Sums of squares for a spin-½ chain with XX, ZZ and Z terms

Each site n ∈ ℤ has a spin ½, with Pauli matrices Xₙ, Yₙ, Zₙ, and

H = Σₙ [−XₙXₙ₊₁ + ZₙZₙ₊₁ + 1.5 Zₙ].

Bound the ground-state energy per site, e, by writing H as a constant plus squares.

Bounds are rounded outwards (lower ones down, upper ones up), but values after ≈ are rounded to the nearest. Gaps come from the printed numbers.

Term by term, e ≥ −3.5. Anticommuting terms do better: (−X₁X₂ + 1.5Z₁)² = 3.25, which leaves Z₁Z₂, so e ≥ −√3.25 − 1 ≥ −2.803.

A square A†A has a nonnegative mean, and a Pauli string's lies in [−1, 1]. Write ≃ for equality once summed over translates.
A = 9 + 3Z₂ + 2Z₃ − 7X₁X₂ + 2iX₁Y₂ + 6Z₂Z₃ has A†A = 183 + 106Z₂ + 72Z₃ − 114X₁X₂ + 120Z₂Z₃ − 4X₁X₂Z₃ ≃ 183 + 178Z₁ − 114X₁X₂ + 120Z₁Z₂ − 4X₁X₂Z₃.
The summand of H is then ≃ (1/120) A†A − 61/40 + (1/60) Z₁ − (1/20) X₁X₂ + (1/30) X₁X₂Z₃, so e ≥ −61/40 − 1/60 − 1/20 − 1/30 = −13/8 ≈ −1.6250.

A better choice:
B = 2Z₂ + 5Z₃ + 2X₁X₂ − 4iY₃X₄ has B†B = 49 + 20Z₂Z₃ − 40X₃X₄ + 20X₁X₂Z₃ ≃ 49 − 40X₁X₂ + 20Z₁Z₂ + 20X₁X₂Z₃.
C = 3 + 2Z₂ + Z₃ − 2X₁X₂ + 2Z₂Z₃ has C†C = 22 + 16Z₂ + 14Z₃ − 12X₁X₂ + 16Z₂Z₃ − 4X₁X₂Z₃ ≃ 22 + 30Z₁ − 12X₁X₂ + 16Z₁Z₂ − 4X₁X₂Z₃.
The summand of H is then ≃ 0.01 B†B + 0.05 C†C − 1.59, so e ≥ −1.59.

A better choice:
D = 1 + 4Z₁ + 4Z₂ − 2Z₃ − 10X₁X₂ − 2Z₁Z₂ + 12X₂X₃ + 4Z₂Z₃ − 7iX₂Y₃Z₄ + 3Y₂Y₃Z₄ has D†D = 359 − 8Z₁ − 66Z₂ + 28Z₃ − 20X₁X₂ − 40Y₁Y₂ + 28Z₁Z₂ + 24X₂X₃ − 96Y₂Y₃ − 8Z₂Z₃ + 168Z₃Z₄ − 240X₁X₃ − 32Z₁Z₃ + 40X₁X₂Z₃ + 96Z₁X₂X₃ + 40Z₁Z₂Z₃ + 4X₂X₃Z₄ + 62Y₂Y₃Z₄ − 72Z₂Z₃Z₄ − 4Z₁Y₂Y₃Z₄ ≃ 359 − 46Z₁ + 4X₁X₂ − 136Y₁Y₂ + 188Z₁Z₂ − 240X₁X₃ − 32Z₁Z₃ + 44X₁X₂Z₃ + 62Y₁Y₂Z₃ + 96Z₁X₂X₃ − 32Z₁Z₂Z₃ − 4Z₁Y₂Y₃Z₄.
E = 12 + 4Z₁ + 10Z₂ + 2Z₃ − 7X₁X₂ + 3Z₁Z₂ − 4X₂X₃ − 3iY₂X₃ + 2Z₂Z₃ + 2X₁X₃ + 2iX₁Y₂Z₃ has E†E = 359 + 156Z₁ + 248Z₂ + 88Z₃ − 176X₁X₂ + 42Y₁Y₂ + 152Z₁Z₂ − 184X₂X₃ + 36Y₂Y₃ + 116Z₂Z₃ + 104X₁X₃ + 28Z₁Z₃ + 12X₁X₂Z₃ − 2X₁Z₂X₃ − 16Y₁Y₂Z₃ − 50Z₁X₂X₃ + 28Z₁Z₂Z₃ ≃ 359 + 492Z₁ − 360X₁X₂ + 78Y₁Y₂ + 268Z₁Z₂ + 104X₁X₃ + 28Z₁Z₃ + 12X₁X₂Z₃ − 2X₁Z₂X₃ − 16Y₁Y₂Z₃ − 50Z₁X₂X₃ + 28Z₁Z₂Z₃.
F = 6 + 4Z₂ + 6Z₃ − 2X₁X₂ − Z₁Z₂ + 2Y₂Y₃ + 9Z₂Z₃ − 4iX₁Y₂Z₃ − 2Y₁Y₂Z₃ has F†F = 198 + 8Z₁ + 156Z₂ + 144Z₃ − 96X₁X₂ − 28Y₁Y₂ − 12Z₁Z₂ − 36X₂X₃ + 24Y₂Y₃ + 140Z₂Z₃ + 16X₁X₃ − 18Z₁Z₃ − 60X₁X₂Z₃ − 24Y₁Y₂Z₃ − 20Z₁Z₂Z₃ ≃ 198 + 308Z₁ − 132X₁X₂ − 4Y₁Y₂ + 128Z₁Z₂ + 16X₁X₃ − 18Z₁Z₃ − 60X₁X₂Z₃ − 24Y₁Y₂Z₃ − 20Z₁Z₂Z₃.
The summand of H is then ≃ 0.00108 D†D + 0.00228 E†E + 0.00139 F†F − 1.48146 − 0.0002 Z₁ − 0.00004 X₁X₂ − 0.0254 Y₁Y₂ + 0.008 Z₁Z₂ − 0.00016 X₁X₃ − 0.00426 Z₁Z₃ + 0.00852 X₁X₂Z₃ + 0.00456 X₁Z₂X₃ + 0.00288 Y₁Y₂Z₃ + 0.01032 Z₁X₂X₃ − 0.00148 Z₁Z₂Z₃ + 0.00432 Z₁Y₂Y₃Z₄, so e ≥ −1.5516, after subtracting the sizes of the leftover strings.

Matrix-product states of bond dimension χ give e ≤ −1.426 (χ = 2) and −1.432 (χ = 4 to 32). From its unrounded means, the best has ⟨D†D⟩ = 42.2, ⟨E†E⟩ = 5.6 and ⟨F†F⟩ = 7.5. With their weights these contribute 0.046 + 0.013 + 0.010 = 0.069 to its excess of about 0.120 over −1.5516, and the leftover strings the rest. The best product state found has −1.281, which puts the correlation energy at about 0.151. Gaps to −1.432 below are fractions of that.

A semidefinite program finds the best squares built from all strings, of limited length, in a window of sites, with leftover terms of H bounded by their size:

most factors | most sites spanned | window | strings | e ≥ | gap | time
1 | 1 | 4 | 13 | −2.206 | 513% | 0.01 s
1 | 1 | 12 | 37 | −2.201 | 509% | 0.02 s
2 | 2 | 4 | 40 | −1.493 | 40% | 0.02 s
2 | 2 | 10 | 112 | −1.470 | 25% | 0.1 s
2 | 3 | 6 | 100 | −1.466 | 23% | 0.09 s
3 | 3 | 4 | 112 | −1.490 | 38% | 0.05 s
3 | 3 | 6 | 208 | −1.459 | 18% | 0.6 s
2 | 3 | 10 | 184 | −1.455 | 15% | 0.4 s
3 | 3 | 8 | 304 | −1.451 | 13% | 3 s
3 | 4 | 6 | 397 | −1.456 | 16% | 3 s

So −1.451 ≤ e ≤ −1.432. The lower bound comes from the row (3, 3, 8), by a separate certificate that is not printed. The row (2, 3, 10) falls from −1.455 to −1.462 when the squares may not use Xₙ anywhere, −1.460 without Yₙ, −1.458 without ZₙXₙ₊₁, −1.458 without XₙZₙ₊₁, −1.456 without ZₙYₙ₊₁, −1.456 without YₙZₙ₊₁, −1.456 without YₙYₙ₊₁ and −1.456 without Zₙ. Other strings, which it uses no more than these, were not tested.

uncertified mean | best row's optimum | trial state
XₙXₙ₊₁ | 0.735 | 0.747
ZₙZₙ₊₁ | −0.369 | −0.325
Zₙ | −0.231 | −0.241
YₙYₙ₊₁ | 0.394 | 0.354
XₙXₙ₊₂ | 0.582 | 0.620
ZₙZₙ₊₂ | 0.130 | 0.149
XₙXₙ₊₁Zₙ₊₂ | −0.317 | −0.308
XₙZₙ₊₁Xₙ₊₂ | −0.251 | −0.274
YₙYₙ₊₁Zₙ₊₂ | −0.288 | −0.234